The ⁶N terms of g¹¹ with Coulomb repulsion in a trap: a test of Hund's first rule by pair counting

Eleven electrons occupy the 18 states of one l = 4 shell, without spin–orbit coupling. With n_λ the number of pairs of orbital angular momentum λ,
H = 100 n₀ + 37 n₁ + 25 n₂ − 2 n₃ − 5 n₄ − 21 n₅ − 14 n₆ − 21 n₇ + 26 n₈,
scaled and rounded from Coulomb repulsion between nodeless oscillator orbitals, less its monopole part. Bound E, the lowest of the three ⁶N terms, and compare it with the term that Hund's rules pick.

Bounds are rounded outwards (lower ones down, upper ones up), and the certificate's collected terms down. Gaps and percentages come from the printed numbers.

Hund's term ⁸K occurs once and contains the determinant with m = 4, …, −4 up and m = 4, 3 down. That has n₀ = 2/9, n₁ = 11/3, n₂ = 10/9, n₃ = 77/9, n₄ = 2, n₅ = 121/9, n₆ = 26/9, n₇ = 58/3 and n₈ = 34/9, so E(⁸K) = −472.

Minimizing ⟨H⟩ over mean n_λ ≥ 0, under conditions that every state obeys, bounds E from below. Of the 55 pairs, spin 5/2 makes Y = n₁ + n₃ + n₅ + n₇ = S(S + 1)/2 + 3·11·9/8 = 83/2 triplets. L = 10 fixes X = 2 n₁ + 6 n₂ + 12 n₃ + 20 n₄ + 30 n₅ + 42 n₆ + 56 n₇ + 72 n₈ at 110 + 11·9·20 = 2090. So E ≥ −1060.5, at n₅ = 801/26, n₆ = 27/2 and n₇ = 139/13. The squares of the charge and spin multipoles of rank k ≤ 8 can't be negative: G_k = 11 + 2 Σ R_k n_λ ≥ 0 and G′_k = 33 + 2 (Σ_(λ odd) − 3 Σ_(λ even)) R_k n_λ ≥ 0, with the 6j symbol R_k = 9(−1)^λ{4 4 λ; 4 4 k}. The seven holes form pairs too. In a channel of w = 2λ + 1 (singlet) or 3(2λ + 1) (triplet) states, reordering the operators counts h_λ = n_λ + w(1 − 2·11/18) ≥ 0 of them, so n₀ ≥ 2/9, n₁ ≥ 2, n₂ ≥ 10/9, n₃ ≥ 14/3, n₄ ≥ 2, n₅ ≥ 22/3, n₆ ≥ 26/9, n₇ ≥ 10 and n₈ ≥ 34/9. With v particles unpaired (the seniority), the quasi-spin Casimir gives n₀ = (11 − v)(9 − v)/36. The levels divide into 1 with v = 5 and 2 with v = 7, so n₀ ≤ 2/3.

Each step imposes the violated condition that raises the bound most. Only the closest runners-up are named, and bounds come from the unrounded minima.
1. G₂ = 11 + (1540 n₀ + 1309 n₁ + 883 n₂ + 334 n₃ − 230 n₄ − 665 n₅ − 791 n₆ − 392 n₇ + 784 n₈)/770 is −34.9 there. Imposing G₂ ≥ 0 gives E ≥ −651.2, at n₂ ≈ 2.93, n₃ ≈ 10.52, n₄ ≈ 10.57 and n₇ ≈ 30.98. In its place, n₈ ≥ 34/9 would give −909.4, n₁ ≥ 2 would give −944.5 and G₆ (which was −10) would give −958.9.
2. G₄ = 11 + (2002 n₀ + 1001 n₁ − 299 n₂ − 949 n₃ − 467 n₄ + 581 n₅ + 721 n₆ − 784 n₇ + 196 n₈)/1001 is −29.0 there. Imposing G₄ ≥ 0 gives E ≥ −503.7, at n₁ ≈ 0.481, n₂ ≈ 11.09, n₅ ≈ 17.22, n₇ ≈ 23.79 and n₈ ≈ 2.41. In its place, n₈ ≥ 34/9 would give −591.2, n₅ ≥ 22/3 would give −593.7 and n₁ ≥ 2 would give −625.8.
3. Imposing n₀ ≥ 2/9 gives E ≥ −494.2, at n₀ = 2/9, n₁ ≈ 0.3603, n₂ ≈ 11.015, n₅ ≈ 17.060, n₇ ≈ 24.080 and n₈ ≈ 2.263. In its place, G₆ (which was −17) would give −494.7.
4. G₆ = 11 + (2860 n₀ − 143 n₁ − 1469 n₂ + 442 n₃ + 1030 n₄ − 1205 n₅ + 601 n₆ − 152 n₇ + 16 n₈)/1430 is −16.8 there. Imposing G₆ ≥ 0 gives E ≥ −485.4, at n₀ = 2/9, n₂ ≈ 3.06, n₃ ≈ 10.92, n₅ ≈ 14.18, n₆ = 4.642, n₇ ≈ 16.40 and n₈ ≈ 5.58. In its place, G′₂ (which was −40) would give −486.0.
5. Imposing n₁ ≥ 2 gives E ≥ −483.2, at n₀ = 2/9, n₁ = 2, n₂ ≈ 4.33, n₃ ≈ 7.52, n₅ ≈ 11.15, n₆ = 5.842, n₇ ≈ 20.82 and n₈ ≈ 3.11. In its place, G₇ (which was −4.0) would give −484.1.
6. G₃ = 11 − (770 n₀ + 539 n₁ + 167 n₂ − 191 n₃ − 365 n₄ − 245 n₅ + 119 n₆ + 392 n₇ − 196 n₈)/385 is −4.72 there. Imposing G₃ ≥ 0 gives E ≥ −482.1, at n₀ = 2/9, n₁ = 2, n₂ ≈ 3.54, n₃ ≈ 6.61, n₄ ≈ 2.27, n₅ ≈ 12.71, n₆ ≈ 3.64, n₇ ≈ 20.19 and n₈ ≈ 3.83. In its place, n₈ ≥ 34/9 would give −482.1.
Now all 25 hold. For a certificate, subtract the conditions with rounded multipliers, collect terms, and give all 55 pairs the lowest coefficient:
H ≥ H − 20.84 G₂ − 5.442 G₄ − 44.01 h₀ − 0.362 G₆ − 2.66 h₁ − 0.235 G₃ + 9.343 (Y − 83/2) − 0.005925 (X − 2090)
≥ −655.921 + 3.172 n₀ + 3.166 n₁ + 3.165 n₂ + 3.163 n₃ + 3.161 n₄ + 3.160 n₅ + 3.160 n₆ + 3.160 n₇ + 3.165 n₈
≥ −655.921 + 55·3.160 ≥ −482.2. The unrounded certificate, which isn't printed, proves the stronger −482.1.

The best ⁶N vector in 7 determinants, with n_λ ≈ 0.23, 3.00, 1.26, 7.83, 2.59, 13.25, 4.01, 17.42, 5.40, gives E ≤ −422.6. Its excess of 59.6 over −482.2 comes from the certificate's terms (multiplier times value in the unrounded state), led by 20.84·1.70 for G₂ (59%), 5.442·3.45 for G₄ (32%) and 2.66·1.00 for h₁ (4%). The linear program (4 ms) leaves a gap of 120% of 49.4, that vector's distance to ⁸K. For O cubic in the fermion operators, O†O + OO† ≥ 0 has no three-body part. These T1 and T2 conditions (0.1 s) raise the bound to −460.7 (gap 77%).
So 11.3 ≤ E − E(⁸K) ≤ 49.4, with the lower bound from the run with T1 and T2, whose own certificate isn't printed. The ⁶N terms obey Hund's first rule, though the linear program alone can't show it.

Lower and upper bounds on the lowest term of each of these types, measured from ⁸K:
term | how many | linear program | + T1, T2 | at most
⁶H | 7 | −8.8 | 14.0 | 34.1
⁶I | 7 | −9.0 | 11.5 | 37.9
⁶K | 6 | −9.3 | 8.9 | 48.0
⁶L | 5 | −9.7 | 8.9 | 40.1
⁶M | 4 | −9.9 | 10.0 | 44.7
⁶N | 3 | −10.1 | 11.3 | 49.4
⁶O | 2 | −9.9 | 12.7 | 52.5
⁶Q | 1 | −9.8 | 14.3 | 53.4
⁶R | 1 | −9.6 | 16.1 | 36.1